Bounds on the spin states of a ligand-bridged ring of four spin-1/2 ions

The cluster has eight orbitals and 12 electrons, with model parameters in eV:
- ions A, B, C and D: orbital d₁ at ε = −1; U = 4
- ligands L, M, P and Q: orbital p at ε = −4; U = 4
Each atom has Σ εᵢnᵢ + U Σ nᵢ↑nᵢ↓. The hopping −t Σσ (c†ᵢσ cⱼσ + h.c.) has t = 1.2 for A(d₁)–L(p), B(d₁)–L(p), B(d₁)–M(p), C(d₁)–M(p), C(d₁)–P(p), D(d₁)–P(p), D(d₁)–Q(p) and A(d₁)–Q(p); t = −0.5 for L(p)–M(p), M(p)–P(p), P(p)–Q(p) and Q(p)–L(p).

E(S) is this finite model's lowest energy with total spin S, measured from −20 eV, the rounded minimum without hopping. Which spin is lowest, and how much of the Hilbert space does a proof need?

Bounds are rounded outwards (lower ones down, upper ones up, after a tiny safety margin that can shift even round values). Unless stated otherwise, differences and percentages come from the printed numbers.

Write n(s) for an atom with n electrons and spin s. The atomic multiplets used below are
- A, B, C and D: 0(0) at 0; 1(1/2) at −1; 2(0) at 2
- L, M, P and Q: 0(0) at 0; 1(1/2) at −4; 2(0) at −4

Sort the states of spin S into classes by the multiplet on each atom, merging classes that differ by a symmetry of the bond pattern. If a state's parts have lengths xₖ, then ⟨H⟩ ≥ Σ fₖxₖ² − 2Σ τₖₗxₖxₗ, where fₖ is class k's atomic energy and τₖₗ, for l < k, is the norm of the hopping between two classes. So this comparison matrix's lowest eigenvalue bounds E(S) from below. The matrix has 43 classes for S = 0, 37 classes for S = 1 and 13 classes for S = 2, of which the table lists the main ones. Hopping within a class lowers f by the amount shown.

class | A L B M C P D Q | f | τ to earlier rows, S = 0 | τ to earlier rows, S = 1 | τ to earlier rows, S = 2 | x² at the bound, S = 0 | true weight
1 | 1(1/2) 2(0) 1(1/2) 2(0) 1(1/2) 2(0) 1(1/2) 2(0) | 0 | – | – | – | 0.163 | 0.302
2 | 2(0) 2(0) 1(1/2) 2(0) 1(1/2) 1(1/2) 1(1/2) 2(0) | 3 | 0.500 within | 0.500 within | 0.500 within | 0.095 | 0.028
3 | 2(0) 2(0) 1(1/2) 2(0) 1(1/2) 2(0) 1(1/2) 1(1/2) | 3 | 3.39 to 1, 0.500 to 2, 0.500 within | 3.39 to 1, 0.500 to 2, 0.500 within | 3.39 to 1, 0.500 to 2, 0.500 within | 0.290 | 0.397
4 | 2(0) 2(0) 1(1/2) 2(0) 1(1/2) 2(0) 0(0) 2(0) | 4 | 1.70 to 2, 1.70 to 3 | 1.70 to 2, 1.70 to 3 | no such state | 0.053 | 0.041
5 | 2(0) 2(0) 1(1/2) 1(1/2) 1(1/2) 2(0) 2(0) 1(1/2) | 6 | 1.70 to 2 | 1.70 to 2 | 1.70 to 2 | 0.019 | 0.002
6 | 2(0) 2(0) 1(1/2) 1(1/2) 2(0) 1(1/2) 1(1/2) 2(0) | 6 | 1.70 to 2 | 1.70 to 2 | 1.70 to 2 | 0.020 | <10⁻⁵
7 | 2(0) 2(0) 1(1/2) 1(1/2) 2(0) 2(0) 1(1/2) 1(1/2) | 6 | 1.70 to 3, 1.00 to 6 | 1.70 to 3, 1.00 to 6 | 1.70 to 3, 1.00 to 6 | 0.036 | 0.029
8 | 2(0) 2(0) 1(1/2) 2(0) 1(1/2) 1(1/2) 2(0) 1(1/2) | 6 | 1.20 to 2, 2.40 to 3, 0.707 to 5 | 1.20 to 2, 2.40 to 3, 0.707 to 5 | 1.20 to 2, 2.40 to 3, 0.707 to 5 | 0.078 | 0.063
9 | 2(0) 2(0) 1(1/2) 2(0) 2(0) 1(1/2) 1(1/2) 1(1/2) | 6 | 1.70 to 3, 1.00 to 7 | 1.70 to 3, 1.00 to 7 | 1.70 to 3, 1.00 to 7 | 0.027 | 0.029
10 | 2(0) 2(0) 2(0) 1(1/2) 1(1/2) 2(0) 1(1/2) 1(1/2) | 6 | 1.70 to 3, 0.707 to 8 | 1.70 to 3, 0.707 to 8 | 1.70 to 3, 0.707 to 8 | 0.031 | 0.034
11 | 2(0) 2(0) 2(0) 2(0) 1(1/2) 1(1/2) 1(1/2) 1(1/2) | 6 | 1.20 to 2, 0.707 to 5, 0.707 to 10 | 1.20 to 2, 0.707 to 5, 0.707 to 10 | 1.20 to 2, 0.707 to 5, 0.707 to 10 | 0.016 | 0.005
12 | 2(0) 2(0) 1(1/2) 2(0) 0(0) 2(0) 2(0) 1(1/2) | 7 | 1.20 to 4, 2.08 to 5, 1.70 to 8 | 1.20 to 4, 2.08 to 5, 1.70 to 8 | no such state | 0.016 | 0.004
13 | 2(0) 2(0) 1(1/2) 1(1/2) 2(0) 1(1/2) 2(0) 1(1/2) | 9 | 1.70 to 5, 1.70 to 6, 1.70 to 7, 2.40 to 8, 0.500 within | 1.70 to 5, 1.70 to 6, 1.70 to 7, 2.40 to 8, 0.500 within | 1.70 to 5, 1.70 to 6, 1.70 to 7, 2.40 to 8, 0.500 within | 0.025 | 0.006
14 | 2(0) 2(0) 1(1/2) 2(0) 1(1/2) 2(0) 2(0) 0(0) | 10 | 2.40 to 3, 1.00 to 8 | 2.40 to 3, 1.00 to 8 | no such state | 0.016 | 0.018
the rest | … | … | … | … | … | 0.115 | 0.042

With their entries unrounded, the whole matrices' lowest eigenvalues are at least −4.534, −4.379 and −3.264. Next, keep all states below a cut in f. Alone they give an upper bound. Keeping their coupling to the rest, whose own block is replaced by floors from its comparison matrix, gives a lower bound. For S = 0 the cuts keep 2, 46, 204 and 318 of 336 states. The last row is a verified diagonalization, and the others took 1.4 s in all.

method | E(0) | E(1) | E(2)
classes by charge alone | ≥ −4.534 | ≥ −4.379 | ≥ −3.264
classes by multiplet | ≥ −4.534 | ≥ −4.379 | ≥ −3.264
cut at 1 eV | [−4.534, 0.001] | [−4.379, 0.001] | [−3.264, 0.001]
cut at 6 eV | [−4.534, −2.536] | [−4.379, −2.489] | [−3.264, −2.383]
cut at 10 eV | [−3.910, −3.501] | [−3.781, −3.447] | [−3.130, −3.129]
cut at 16 eV | [−3.872, −3.853] | [−3.775, −3.757] | [−3.130, −3.129]
all states | [−3.8716, −3.8715] | [−3.7745, −3.7744] | [−3.1300, −3.1299]

For S = 0 the multiplet bound misses the last row's upper end by 0.6625 eV, or 17% of |E(0)|, which measures the gain from hopping. Making the true state's couplings between classes all negative accounts for 2% of the unrounded slack; that part is interference around loops of classes. The ground state is a singlet, and the triplet is 97.0 to 97.2 meV higher. Given its upper bound, the rows down to the cut at 10 eV already exclude the other spins shown.

With every hopping scaled, the bound by multiplet and a numerical eigenvector give these brackets.

factor | E(0) | E(1) | E(2) | width/|E(0)|
0.25 | [−0.2506, −0.2485] | [−0.2505, −0.2466] | [−0.24333, −0.24289] | 0.85%
0.5 | [−1.058, −1.013] | [−1.052, −0.988] | [−0.940, −0.929] | 4.4%
1.5 | [−9.294, −7.661] | [−8.881, −7.617] | [−6.235, −5.836] | 21%
2 | [−14.421, −11.817] | [−13.732, −11.849] | [−9.483, −8.747] | 22%